Raising a lower bound with T1 and T2 operators, a few at a time: 6 electrons in 5 orbitals of alanine with its O6–H13 bond stretched to 1.25 Å

Alanine (C₃H₇NO₂, SMILES CC(N)C(=O)O, with its heavy atoms numbered from the left), with its O6–H13 bond stretched from 0.97 to 1.25 Å. Bond lengths in Å: C4–O6 1.34. We keep 6 electrons in 5 delocalized RHF/6-31G* orbitals, named by their main parts, and freeze the other 42. Filled in the mean field: 1 = σ(C4–O6) + σ(O6–H13), 2 = σ(C4–O6) − σ(O6–H13), 3 = p(O6). Empty: 4 = σ*(O6–H13), 5 = σ*(C4–O6).

Let a_p and b_p remove an up and a down electron from orbital p, and E_pq = a_p†a_q + b_p†b_q. Then H = Σ h_pq E_pq + ½ Σ (pq|rs) (E_pq E_rs − δ_qr E_ps) is defined by these rounded integrals, with h_pq = h_qp and (pq|rs) = (qp|rs) = (rs|pq). Any others are set to zero. That can drop small repulsion integrals, apart from their mean field, which we add to h. With that and the rounding, this H is only a model of the active space. Energies are in millihartree.
h11 = −4395, h22 = −3569, h33 = −3656, h44 = −2643, h55 = −2622, h12 = −32, h14 = −358, h15 = 503, h24 = 620, h25 = 273, h45 = −46
(11|11) = 848, (11|22) = 607, (11|33) = 665, (11|44) = 504, (11|55) = 686, (22|22) = 631, (22|33) = 577, (22|44) = 572, (22|55) = 508, (33|33) = 720, (33|44) = 484, (33|55) = 559, (44|44) = 618, (44|55) = 406, (55|55) = 677
(12|12) = 96, (13|13) = 82, (14|14) = 51, (15|15) = 132, (23|23) = 28, (24|24) = 154, (25|25) = 58, (34|34) = 20, (35|35) = 25, (45|45) = 22
(11|12) = 48, (11|14) = 91, (11|15) = −104, (11|24) = −142, (11|25) = −28, (11|45) = −22, (22|12) = −39, (22|14) = 51, (22|15) = −89, (22|24) = −76, (22|25) = −55, (22|45) = 30, (33|12) = 9, (33|14) = 80, (33|15) = −123, (33|24) = −152, (33|25) = −74, (33|45) = 12, (44|12) = −77, (44|14) = 32, (44|15) = −83, (44|24) = 18, (44|25) = −32, (44|45) = 37, (55|12) = 86, (55|14) = 40, (55|15) = −21, (55|24) = −124, (55|25) = −9, (55|45) = −18
(12|14) = −26, (12|15) = 18, (12|24) = −26, (12|45) = −7, (13|23) = −4, (13|34) = 21, (13|35) = −25, (14|15) = −42, (14|24) = −58, (14|25) = −13, (14|45) = −11, (15|24) = 41, (15|25) = 67, (15|45) = −15, (23|34) = −17, (23|35) = −5, (24|25) = 41, (24|45) = 7, (25|45) = −23, (34|35) = −5

E₀ is the lowest energy of this finite-basis H for N↑ = 3 up and N↓ = 3 down electrons. Write u_p = a_p†a_p and d_p = b_p†b_p for the occupations. ⟨H⟩ is linear in the moments, the expectation values of normal-ordered products, which make up the reduced density matrices (RDMs). As H is real, we can take the state to be real, so that a product and its adjoint have the same moment. We also average every state over exchanging up and down, so that ⟨d1⟩ = ⟨u1⟩ and so on. Minimizing ⟨H⟩ over all values of the moments that meet a chosen set of necessary conditions is a semidefinite program, and gives a lower bound (the variational 2-RDM method, or bootstrap).

The N-representability conditions that we impose are:
- Sum rules: ⟨(N↑ − 3)X⟩ = ⟨(N↓ − 3)X⟩ = 0, where X is 1, a_p†a_q or b_p†b_q.
- The square O†O has ⟨O†O⟩ ≥ 0 for every real combination O of the operators in a chosen basis, so that their moment matrix ⟨A†B⟩ is positive semidefinite. It has a block for each way of changing N↑ and N↓, up to exchanging them: a†a (with b†b and 1), a†b, aa, ba, a†a†, a†b†, a and a†. Complete blocks give the P (pair), Q (hole pair) and G (particle–hole) conditions.

For a cubic operator O, the three-body terms cancel in the anticommutator {O†, O} = O†O + OO†, which we take as its square. So ⟨{O†, O}⟩ ≥ 0 is one more condition on the same moments (Erdahl). Cubic operators in the basis get blocks of their own, with entries ⟨{A†, B}⟩. The blocks are a†aa (with b†ba) and b†aa, which if complete give the T2 condition, and aaa and baa, which give T1. As in the T2′ condition, block a†aa can also take linear operators L′ and L″, through ⟨(O + L′)†(O + L′) + (O + L″)(O + L″)†⟩ ≥ 0. We still write this as ⟨{O†, O}⟩, counting L′ and L″ among O's terms and marking them, as in a1′ and a1″.

This H is small enough to diagonalize, so we do that first. To make a trial state, we take the main kets of the exact lowest state, and optimize and round their amplitudes. This trial state, which we don't normalize, gives an upper bound. In its kets, pq creates the singlet pair a_p†b_q† + a_q†b_p†, and pp creates a_p†b_p†.
ψ = 1000|11 22 33⟩ − 130|11 33 44⟩ − 47|22 33 55⟩ − 38|12 33 44⟩ + 29|12 33 55⟩ − 28|11 33 55⟩ − 26|11 33 45⟩ − 20|22 33 44⟩ + 18|11 24 33⟩ − 17|15 24 33⟩ + 17|22 33 45⟩ − 14|11 22 44⟩ − 12|11 22 55⟩ + 10|33 44 55⟩ − 6|14 22 33⟩ + 3|11 22 45⟩ − 3|12 33 45⟩ + 2|11 44 55⟩ + 2|15 22 33⟩ + 2|15 33 44⟩ + 2|25 33 44⟩
Its energy is U ≈ −14101.435, and its correlation energy, counted from its first ket, is 44. The orbitals hold 1.99, 1.96, 2.00, 0.04 and 0.01 electrons. By the gap we mean U minus the lower bound, and by a gain or loss a rise or fall of the lower bound. We also use E₀ to judge our progress and decide when to stop.

We start with every linear and quadratic operator in the basis. The bound is then −14102.574.

At each step we look for single operators or small groups that would rule out the current minimizer, and shortlist them, mainly by cheap estimates that use ψ. We try each candidate by solving again, and keep the one that raises the bound most per operator. Those that we show or work through are picked afterwards: the winner, and a sample that favours large gains and violations. Choices are made before rounding, and ties or very near ties are broken arbitrarily. Gains, losses and computed bounds follow from the rounded gaps, so a very small gain or loss shows as zero. Moments, matrix entries, weights and other diagnostics are each rounded from unrounded values, so they can disagree in the last digits, or show as zero when small. Numbers are computed in floating point unless they are called proved. Proved bounds are rounded outwards, and the windows between them come from the printed numbers, as do percentages. By the minimizer we mean the optimal moments, taken near their analytic centre if they aren't unique.

The dual solution is a certificate: it writes ⟨H⟩ as the bound plus nonnegative terms, such as weighted squares. A term's slack is its value in ψ, so the slacks add up to the gap and show where the bound, or ψ, falls short. In a tight certificate, an operator's square can therefore have a large weight only if the operator nearly annihilates ψ. A certificate's split into squares isn't unique, so squares that we quote in different places can come from different splits.

Step 1. The gap is 1.139. We try 28 candidates, and show 5.
Slack in each block or other part of the certificate, leaving out any that rounds to zero: a†a 0.70, a†b 0.13, ba 0.04, a†a† 0.14, a†b† 0.13.
Terms with most slack, taking at most one from each block: the square of a1†a2 + b1†b2 + 0.74 u5 − 0.77 + … with weight 173 has 0.33; the square of a2†a4† − 0.5 a1†a4† − 0.4 a1†a5† − 0.03 a1†a2† + … with weight 272 has 0.09.
Gains from some candidates: b1†a4a1, b2†a5a1, b2†a4a2 and b5†a5a4 → 0.130; b2†a5a1, b2†a4a2 and b5†a5a4 → 0.096; b5†a4a1 and b5†a5a1 → 0.057; b1a4a1, b2a4a1 and b1a5a1 → 0.017; b1a4a1, b2a4a1, b1a5a1 and b3a5a3 → 0.033.
A larger group can help where its members can't. So when progress is slow, we may also add many of a block's operators at once, and repeatedly drop those that the certificate needs least. Of the groups along the way that are small enough for one step (never over 14) and keep over 15% of the gain that the pruning starts with, we take the one that gains most per operator. Blocks that are hardly violated or lack fewer than four operators are left out. A dash means that the operators added gain too little to be worth pruning, or that pruning left no such group. In block a†aa the pruning starts from only 64 of the missing operators.
block | lowest eigenvalue if complete | missing operators | gain from all | group left by pruning | its gain | per operator
a†aa | −0.0030 | 185 | 1.115 | u1a5, a1†a4a2, a2†a5a1, u3a4, b2†b5a1, b2†b5a2, b2†b1a4, d2a5, b4†b2a2, b4†b5a4, b5†b4a4, b5†b4a5, a4″, a5″ | 0.142 | 0.010
b†aa | −0.0015 | 50 | 1.015 | b1†a4a1, b1†a5a1, b1†a5a2, b2†a5a1, b2†a4a2, b2†a5a2, b4†a5a2, b5†a2a1, b5†a5a4 | 0.484 | 0.054
baa | −0.0014 | 50 | 0.912 | b1a2a1, b2a2a1, b5a2a1, b3a3a1, b2a4a1, b4a4a1, b4a5a1, b5a5a1, b3a3a2, b4a4a2, b4a5a2, b5a5a2, b2a5a4, b4a5a4 | 0.449 | 0.032
We keep b1†a4a1, b1†a5a1, b1†a5a2, b2†a5a1, b2†a4a2, b2†a5a2, b4†a5a2, b5†a2a1 and b5†a5a4.

If a square averages to −v at the minimizer, forcing it up to zero should raise the bound by about kv²/2, where k is its stiffness. A new operator often gains more than that, since it allows other squares too. One extra solve gives the stiffness of every square: 1/k = gᵀ(∇²Φ)⁻¹g, where g is the gradient of that average with respect to the independent moments, and Φ = −μ Σ log det is the interior-point solver's barrier, summed over the blocks and scalar inequalities, at the central path's point with μ = gap/200.

Step 2. The gap is 0.655. We try 25 candidates, and show 7.
The minimizer has ⟨u1d4⟩ = 0.01956 (0.01933 in ψ). For A = b1†a4a2, B = b1†a5a1 and C = b2†a4a2,
⟨{A†, A}⟩ = ⟨u1⟩ − ⟨u1d2⟩ − ⟨u1d4⟩ + ⟨u2u4⟩ = 0.00206
⟨{A†, B}⟩ = ⟨a1†a5†a4a2⟩ = 0.001713, ⟨{B†, B}⟩ = ⟨u1⟩ + ⟨u1u5⟩ − ⟨u1d1⟩ − ⟨u1d5⟩ = 0.00238
⟨{A†, C}⟩ = ⟨a1†a2⟩ − ⟨d2a1†a2⟩ − ⟨d4a1†a2⟩ = −0.00148, ⟨{B†, C}⟩ = 0, ⟨{C†, C}⟩ = ⟨u2⟩ + ⟨u2u4⟩ − ⟨u2d2⟩ − ⟨u2d4⟩ = 0.00234
So O = A − 0.7B + 0.6C has ⟨{O†, O}⟩ = −0.00011, against 0.00012 in ψ.
Adding b1†a4a2 would give the enlarged matrix the lowest eigenvalue −0.000077, whose eigenvector's square has stiffness 1400000, which suggests a gain of 0.004. It gains 0.010.
Other candidates:
add | lowest eigenvector of the enlarged matrix | eigenvalue −v | eigenvector's square in ψ | k | kv²/2 | gain
b1†a2a1 | 0.5 b5†a5a4 + 0.4 b1†a4a1 + 0.4 b1†a2a1 + 0.4 b2†a5a1 + … | −0.000066 | 0.00010 | 1200000 | 0.003 | 0.008
b3†a3a2 | 0.6 b1†a4a1 + 0.5 b2†a4a2 + 0.4 b3†a3a2 − 0.3 b2†a5a2 + … | −0.000015 | 0.000028 | 6800000 | 0.001 | 0.004
b3†a5a3 | 0.8 b3†a5a3 − 0.5 b1†a5a1 + 0.1 b2†a5a1 − 0.09 b2†a5a2 + … | −0.00021 | 0.000002 | 1800000 | 0.040 | 0.038
b4†a4a2 | 0.7 b4†a4a2 + 0.4 b2†a5a1 + 0.3 b1†a4a1 + 0.3 b1†a5a1 + … | −0.00019 | 0.000074 | 940000 | 0.017 | 0.028
b4†a5a4 | 0.7 b4†a5a4 − 0.4 b1†a5a1 + 0.3 b1†a4a1 + 0.3 b2†a5a1 + … | −0.00021 | 0.000036 | 810000 | 0.018 | 0.040
b5a2a1, b1a4a2 | 0.9 b5a2a1 − 0.4 b1a4a2 | −0.000074 | 0.00018 | 1900000 | 0.005 | 0.005
We keep b4†a5a4, which takes two electrons from σ*(O6–H13) and σ*(C4–O6) and puts one into σ*(O6–H13).

Step 3. The gap is 0.615. We try 26 candidates, and show 4.
Slack by part: a†a 0.34, a†b 0.04, ba 0.03, a†a† 0.06, a†b† 0.10, b†aa 0.05.
Terms with most slack: the square of a2†a4 + b2†b4 + 0.49 a1†a5 − 0.55 + … with weight 229 has 0.18; the square of a3†b3† + 0.2 a1†b1† + 0.06 a2†b2† − 0.04 a1†b5† + … with weight 679 has 0.06.
Gains from some candidates: b1†a4a2 → 0.004; b2†a5a4 → 0.026; b4†a4a2 → 0.021; b5a2a1 and b1a4a2 → 0.002.
We again add many operators at once and prune them. In block a†aa the pruning starts from only 64 of the missing operators.
block | lowest eigenvalue if complete | missing operators | gain from all | group left by pruning | its gain | per operator
a†aa | −0.0016 | 185 | 0.591 | – | – | –
b†aa | −0.00076 | 40 | 0.491 | b1†a2a1, b1†a4a2, b1†a5a4, b2†a5a4, b4†a5a1, b4†a4a2, b5†a5a1, b5†a4a2 | 0.372 | 0.047
baa | −0.00074 | 50 | 0.445 | b2a2a1, b2a3a1, b3a3a1, b4a4a1, b5a5a1, b1a3a2, b2a3a2, b4a5a2, b5a5a2, b4a4a3, b5a5a3, b2a5a4, b4a5a4 | 0.068 | 0.0052
We keep b1†a2a1, b1†a4a2, b1†a5a4, b2†a5a4, b4†a5a1, b4†a4a2, b5†a5a1 and b5†a4a2.

Step 4. The gap is 0.243. We try 18 candidates, and show 9.
Terms with most slack: the square of a1†a5 + b1†b5 + 0.63 a2†a4 + 0.63 b2†b4 + … with weight 196 has 0.09; the square of b1†a4a1 − 0.78 b2†a5a2 + 0.5 b1†a5a2 − 0.43 b1†a2a1 + … with weight 398 has 0.026.
For A = b3†a4a3, B = b1†a4a1, C = b1†a4a2 and D = b2†a4a2,
⟨{A†, A}⟩ = ⟨u3⟩ + ⟨u3u4⟩ − ⟨u3d3⟩ − ⟨u3d4⟩ = −0.000016
⟨{A†, B}⟩ = −⟨a1†b3†b1a3⟩ = 0.000093, ⟨{B†, B}⟩ = ⟨u1⟩ + ⟨u1u4⟩ − ⟨u1d1⟩ − ⟨u1d4⟩ = 0.00276
⟨{A†, C}⟩ = −⟨a1†b3†b2a3⟩ = 0, ⟨{B†, C}⟩ = −⟨d1a1†a2⟩ + ⟨u4a1†a2⟩ = 0.00221, ⟨{C†, C}⟩ = ⟨u1⟩ − ⟨u1d2⟩ − ⟨u1d4⟩ + ⟨u2u4⟩ = 0.00215
⟨{A†, D}⟩ = −⟨a2†b3†b2a3⟩ = 0, ⟨{B†, D}⟩ = −⟨a1†b2†b1a2⟩ = −0.00226, ⟨{C†, D}⟩ = ⟨a1†a2⟩ − ⟨d2a1†a2⟩ − ⟨d4a1†a2⟩ = −0.00146, ⟨{D†, D}⟩ = ⟨u2⟩ + ⟨u2u4⟩ − ⟨u2d2⟩ − ⟨u2d4⟩ = 0.00240
So O = A − 0.5B + 0.3C − 0.3D has ⟨{O†, O}⟩ = −0.000088, against 0.000018 in ψ.
Adding b3†a4a3 would give eigenvalue −0.000091 and stiffness 1800000, so we expect 0.007. It gains 0.012.
Other candidates:
add | eigenvector | −v | in ψ | k | kv²/2 | gain
b3†b1a3 | b3†b1a3 | −0.0000050 | 0 | 1100000 | <0.001 | 0.000
b2†a2a1 | 0.5 b2†a5a2 − 0.5 b1†a4a1 + 0.5 b2†a2a1 + 0.3 b4†a4a2 + … | −0.000067 | 0.000011 | 1800000 | 0.004 | 0.012
b2†a2a1, b2†a4a1, b4†a2a1 | 0.5 b2†a4a1 + 0.4 b2†a2a1 + 0.3 b4†a4a2 + 0.3 b2†a5a2 + … | −0.00019 | 0.000010 | 1300000 | 0.023 | 0.056
b2†a2a1, b2†a4a1, b4†a4a1 | 0.5 b4†a4a1 − 0.5 b2†a2a1 − 0.3 b2†a4a1 + 0.3 b2†a5a1 + … | −0.00021 | 0.000028 | 1000000 | 0.022 | 0.057
b2†a4a1, b4†a2a1 | 0.6 b2†a4a1 + 0.5 b1†a2a1 + 0.4 b4†a4a2 − 0.3 b2†a4a2 + … | −0.00015 | 0.000009 | 1900000 | 0.021 | 0.047
b3†a5a3 | 0.7 b3†a5a3 − 0.5 b1†a5a1 + 0.4 b4†a5a4 + 0.1 b5†a5a1 + … | −0.00010 | 0.000006 | 1300000 | 0.007 | 0.011
b4†a4a1 | 0.5 b4†a4a1 − 0.4 b4†a5a4 + 0.4 b1†a4a1 − 0.3 b4†a4a2 + … | −0.000087 | 0.0000073 | 2100000 | 0.008 | 0.021
b5†a5a2 | 0.7 b5†a5a2 + 0.3 b5†a4a2 − 0.3 b1†a5a1 + 0.3 b4†a5a1 + … | −0.000072 | 0.000019 | 2500000 | 0.006 | 0.015
We keep b2†a4a1 and b4†a2a1. To see why b2†a4a1 and b4†a2a1 go together, note that b2†a4a1|11 33 44⟩ = −b4†a2a1|11 22 33⟩. These kets have amplitudes −130 and 1000 in ψ, so they cancel in b2†a4a1 − 0.13 b4†a2a1. Its square averages to 0.0030 in ψ, against 0.020 for b2†a4a1 alone.

Step 5. The gap is 0.196. We try 11 candidates, and show 7.
For A = b3†a5a3, B = b5†a5a4 and C = b1†a5a1,
⟨{A†, A}⟩ = ⟨u3⟩ + ⟨u3u5⟩ − ⟨u3d3⟩ − ⟨u3d5⟩ = 0.000028
⟨{A†, B}⟩ = −⟨a3†b4†b3a5⟩ = −0.000048, ⟨{B†, B}⟩ = ⟨u5⟩ + ⟨u4u5⟩ − ⟨u4d5⟩ − ⟨u5d5⟩ = 0.00063
⟨{A†, C}⟩ = −⟨a1†b3†b1a3⟩ = 0.00007, ⟨{B†, C}⟩ = −⟨a1†b4†b1a5⟩ = 0.00116, ⟨{C†, C}⟩ = ⟨u1⟩ + ⟨u1u5⟩ − ⟨u1d1⟩ − ⟨u1d5⟩ = 0.00235
So O = A + 0.8B − 0.4C has ⟨{O†, O}⟩ = −0.000068, against 0.000015 in ψ.
Adding b3†a5a3 would give eigenvalue −0.000079 and stiffness 1000000, so we expect 0.003. It gains 0.008.
Other candidates:
add | eigenvector | −v | in ψ | k | kv²/2 | gain
b2†a2a1 | 0.7 b2†a2a1 + 0.4 b2†a5a2 − 0.3 b2†a4a2 − 0.3 b1†a4a2 + … | −0.000078 | 0.000013 | 910000 | 0.003 | 0.009
b3†a3a1 | 0.7 b3†a3a1 + 0.4 b1†a2a1 + 0.3 b4†a5a1 + 0.3 b2†a5a2 + … | −0.000029 | 0.000027 | 1800000 | 0.001 | 0.004
b3†a3a2 | 0.7 b3†a3a2 + 0.6 b1†a2a1 + 0.2 b4†a5a2 + 0.2 b5†a4a2 + … | −0.000088 | 0.0000029 | 1100000 | 0.004 | 0.009
b3†a4a3 | 0.7 b3†a4a3 − 0.5 b1†a4a1 − 0.3 b4†a5a4 − 0.2 b5†a5a4 + … | −0.00010 | 0.000003 | 1200000 | 0.006 | 0.011
b4†a4a1 | 0.6 b4†a4a1 + 0.3 b5†a4a2 + 0.3 b2†a4a2 − 0.3 b5†a5a1 + … | −0.000076 | 0.000014 | 1900000 | 0.005 | 0.017
b5†a4a1 | 0.5 b4†a5a4 + 0.4 b5†a4a2 − 0.4 b2†a4a2 − 0.2 b5†a4a1 + … | −0.000047 | 0.000044 | 2200000 | 0.002 | 0.007
We keep b4†a4a1. The new certificate has b4†a4a1 in the square of b2†a4a2 − 0.93 b4†a4a2 + 0.9 b4†a4a1 + 0.64 b1†a2a1 + …, with weight 141, and its cross terms with b4†a4a1 supply −163 of the coefficient −232 of ⟨a1†b4†b2a4⟩ in ⟨H⟩.

Step 6. The gap is 0.179. We try 9 candidates, and show 6.
Slack by part: a†a 0.093, a†b 0.015, ba 0.010, a†a† 0.001, a†b† 0.030, b†aa 0.030.
For A = b3†a4a3, B = b1†a4a1, C = b2†a4a2 and D = b1†a5a1,
⟨{A†, A}⟩ = ⟨u3⟩ + ⟨u3u4⟩ − ⟨u3d3⟩ − ⟨u3d4⟩ = −0.000025
⟨{A†, B}⟩ = −⟨a1†b3†b1a3⟩ = 0.000053, ⟨{B†, B}⟩ = ⟨u1⟩ + ⟨u1u4⟩ − ⟨u1d1⟩ − ⟨u1d4⟩ = 0.00274
⟨{A†, C}⟩ = −⟨a2†b3†b2a3⟩ = 0.000030, ⟨{B†, C}⟩ = −⟨a1†b2†b1a2⟩ = −0.00219, ⟨{C†, C}⟩ = ⟨u2⟩ + ⟨u2u4⟩ − ⟨u2d2⟩ − ⟨u2d4⟩ = 0.00233
⟨{A†, D}⟩ = 0, ⟨{B†, D}⟩ = ⟨u1a4†a5⟩ − ⟨d1a4†a5⟩ = 0.00119, ⟨{C†, D}⟩ = 0, ⟨{D†, D}⟩ = ⟨u1⟩ + ⟨u1u5⟩ − ⟨u1d1⟩ − ⟨u1d5⟩ = 0.0023
So O = A − 0.4B − 0.4C + 0.2D has ⟨{O†, O}⟩ = −0.000079, against 0.0000037 in ψ.
Adding b3†a4a3 would give eigenvalue −0.000086 and stiffness 1600000, so we expect 0.006. It gains 0.012.
Gains from other candidates: b2†a2a1 → 0.006; b3†a3a1 → 0.004; b3†a5a3 → 0.007; b5†a4a1 → 0.008; b5†a5a2 → 0.008.
We keep b3†a4a3, which takes two electrons from p(O6) and σ*(O6–H13) and puts one into p(O6).

Step 7. The gap is 0.167. We try 8 candidates, and show 6.
add | eigenvector | −v | in ψ | k | kv²/2 | gain
b2†a2a1 | 0.6 b2†a2a1 − 0.4 b1†a2a1 − 0.4 b2†a4a2 + 0.3 b2†a5a2 + … | −0.000034 | 0.0000074 | 3900000 | 0.002 | 0.008
b3†a3a1 | 0.6 b3†a3a1 + 0.6 b1†a5a1 + 0.4 b3†a4a3 − 0.3 b1†a4a1 + … | −0.000019 | 0.0000028 | 6300000 | 0.001 | 0.003
b3†a5a3 | 0.5 b3†a5a3 + 0.5 b5†a5a1 + 0.4 b3†a4a3 − 0.3 b4†a5a2 + … | −0.000014 | 0.0000033 | 8900000 | 0.001 | 0.002
b5†a4a1 | 0.5 b2†a4a2 − 0.4 b2†a4a1 − 0.3 b1†a4a1 + 0.2 b5†a4a1 + … | −0.000040 | 0.000028 | 8200000 | 0.007 | 0.010
b5†a4a1, b5†a5a2 | 0.6 b5†a5a2 + 0.5 b5†a5a4 + 0.3 b2†a4a2 − 0.2 b4†a5a4 + … | −0.000064 | 0.000016 | 2800000 | 0.006 | 0.015
b5†a5a2 | 0.6 b5†a5a2 + 0.6 b5†a5a4 + 0.3 b5†a5a1 + 0.2 b1†a4a2 + … | −0.000040 | 0.0000075 | 2600000 | 0.002 | 0.005
We keep b5†a4a1. Since b5†a4a1 takes an electron from the nearly empty σ*(O6–H13), and its adjoint puts an electron into the nearly full orbital 1, both nearly annihilate ψ, and its square averages to only 0.021 there.

Step 8. The gap is 0.157. We try 6 candidates, and show 4.
Terms with most slack: the square of a1†a5 + b1†b5 + 0.66 a2†a4 + 0.66 b2†b4 + … with weight 190 has 0.079.
add | eigenvector | −v | in ψ | k | kv²/2 | gain
b2†a2a1 | 0.7 b2†a2a1 + 0.4 b1†a5a1 − 0.3 b1†a2a1 − 0.3 b1†a4a2 + … | −0.000027 | 0.0000042 | 4400000 | 0.002 | 0.004
b3†a3a2 | 0.7 b3†a4a3 + 0.5 b3†a3a2 + 0.2 b1†a5a1 + 0.2 b1†a4a1 + … | −0.0000062 | 0.0000009 | 6500000 | <0.001 | 0.001
b3†a5a3 | 0.5 b5†a5a1 + 0.5 b3†a5a3 + 0.4 b3†a4a3 − 0.3 b4†a5a1 + … | −0.0000051 | 0.0000049 | 15000000 | <0.001 | 0.001
b5†a5a2 | 0.7 b5†a5a2 + 0.5 b5†a5a4 + 0.2 b1†a4a2 − 0.2 b2†a5a2 + … | −0.000028 | 0.0000059 | 3600000 | 0.001 | 0.005
We keep b5†a5a2.

Step 9. The gap is 0.152. We try 5 candidates, and show 4.
Gains from some candidates: b2†a2a1 → 0.002; b3†a3a1 → 0.001; b3†a3a2 → 0.001; b3†a5a3 → 0.001.
We again add many operators at once and prune them. In block a†aa the pruning starts from only 64 of the missing operators.
block | lowest eigenvalue if complete | missing operators | gain from all | group left by pruning | its gain | per operator
a†aa | −0.00034 | 185 | 0.128 | – | – | –
b†aa | −0.000095 | 26 | 0.028 | b1†a4a3, b1†a5a3, b2†a2a1, b3†a4a1, b3†a5a1, b3†a4a2, b3†a5a2, b4†a3a2, b5†a3a1, b5†a3a2 | 0.015 | 0.0015
baa | −0.000076 | 50 | 0.033 | b1a2a1, b2a2a1, b3a3a1, b4a4a1, b4a5a1, b5a5a1, b3a3a2, b4a4a2, b5a5a2 | 0.020 | 0.0022
We keep b1a2a1, b2a2a1, b3a3a1, b4a4a1, b4a5a1, b5a5a1, b3a3a2, b4a4a2 and b5a5a2.

With 33 operators added, the bound is −14101.567 and the gap is 0.132. We stop here to keep the program small.

To judge what completing one block would gain, we can add up kv²/2 over the negative eigenvectors that it would have at the last minimizer:
block | lowest eigenvalue | Σ kv²/2 | gain
a†aa | −0.00033 | 0.081 | 0.108
b†aa | −0.000047 | 0.007 | 0.010
aaa | 0 | 0 | 0.000
baa | −0.000033 | 0.006 | 0.013
Completing every cubic block would leave a gap of 0.024.

To see which of the first 8 choices still matter, we take each out of the final basis in turn:
operators | gain when added | loss if removed now
b1†a4a1, b1†a5a1, b1†a5a2, b2†a5a1, b2†a4a2, b2†a5a2, b4†a5a2, b5†a2a1, b5†a5a4 | 0.484 | 0.283
b4†a5a4 | 0.040 | 0.022
b1†a2a1, b1†a4a2, b1†a5a4, b2†a5a4, b4†a5a1, b4†a4a2, b5†a5a1, b5†a4a2 | 0.372 | 0.367
b2†a4a1, b4†a2a1 | 0.047 | 0.041
b4†a4a1 | 0.017 | 0.018
b3†a4a3 | 0.012 | 0.004
b5†a4a1 | 0.010 | 0.009
b5†a5a2 | 0.005 | 0.006

Call an orbital full if it holds over 1.5 electrons in ψ, empty if under 0.5, and otherwise half-full. This is what the bound loses when a whole class of operators is taken out of the basis, leaving aside the constant and any linear operators:
takes electrons from | puts them into | operators | loss
full, full | full | 1 | 0.043
empty, full | full | 9 | 0.216
empty, empty | full | 2 | 0.055
full, full | empty | 2 | 0.063
empty, full | empty | 8 | 0.299
empty, empty | empty | 2 | 0.110
full, full, full | – | 4 | 0.020
empty, empty, full | – | 5 | 0.020

The sum-of-squares certificate for the conditions that we chose, rounded to rational numbers and verified in exact arithmetic, proves E₀ ≥ −14101.567. These are some of its main squares:
weight | operator | slack
620 | b1†a4a1 − 0.54 b2†a5a2 + 0.43 b4†a5a4 − 0.37 b1†a5a1 + … | 0.005
547 | b1†a2a1 + 0.32 b3†a4a3 + 0.31 b5†a5a1 − 0.29 b4†a5a4 + … | 0.002
500 | b5†a5a4 + 0.48 b1†a4a2 + 0.41 b1†a5a2 + 0.31 b1†a5a1 + … | 0.005
380 | b2†a4a2 − 0.53 b2†a4a1 − 0.49 b4†a4a2 + 0.43 b4†a4a1 + … | 0.002
365 | b5a5a1 − 0.73 b4a4a2 + 0.43 b4a4a1 + 0.36 b5a5a2 + … | 0.002
247 | b5†a5a1 + 0.41 b4†a5a4 − 0.38 b1†a5a1 − 0.38 b2†a5a1 + … | 0.001
Since b5a5a1 takes an electron from the nearly empty σ*(C4–O6), and its adjoint puts an electron into the nearly full orbital 1, both nearly annihilate ψ, and its square averages to only 0.0036 there.

With the trial state, we have proved −14101.567 ≤ E₀ ≤ −14101.434, a window of 0.133, or 0.30% of ψ's correlation energy. Our earlier diagonalization gave E₀ ≈ −14101.459, so the lower bound is off by 0.108 and the upper by 0.025.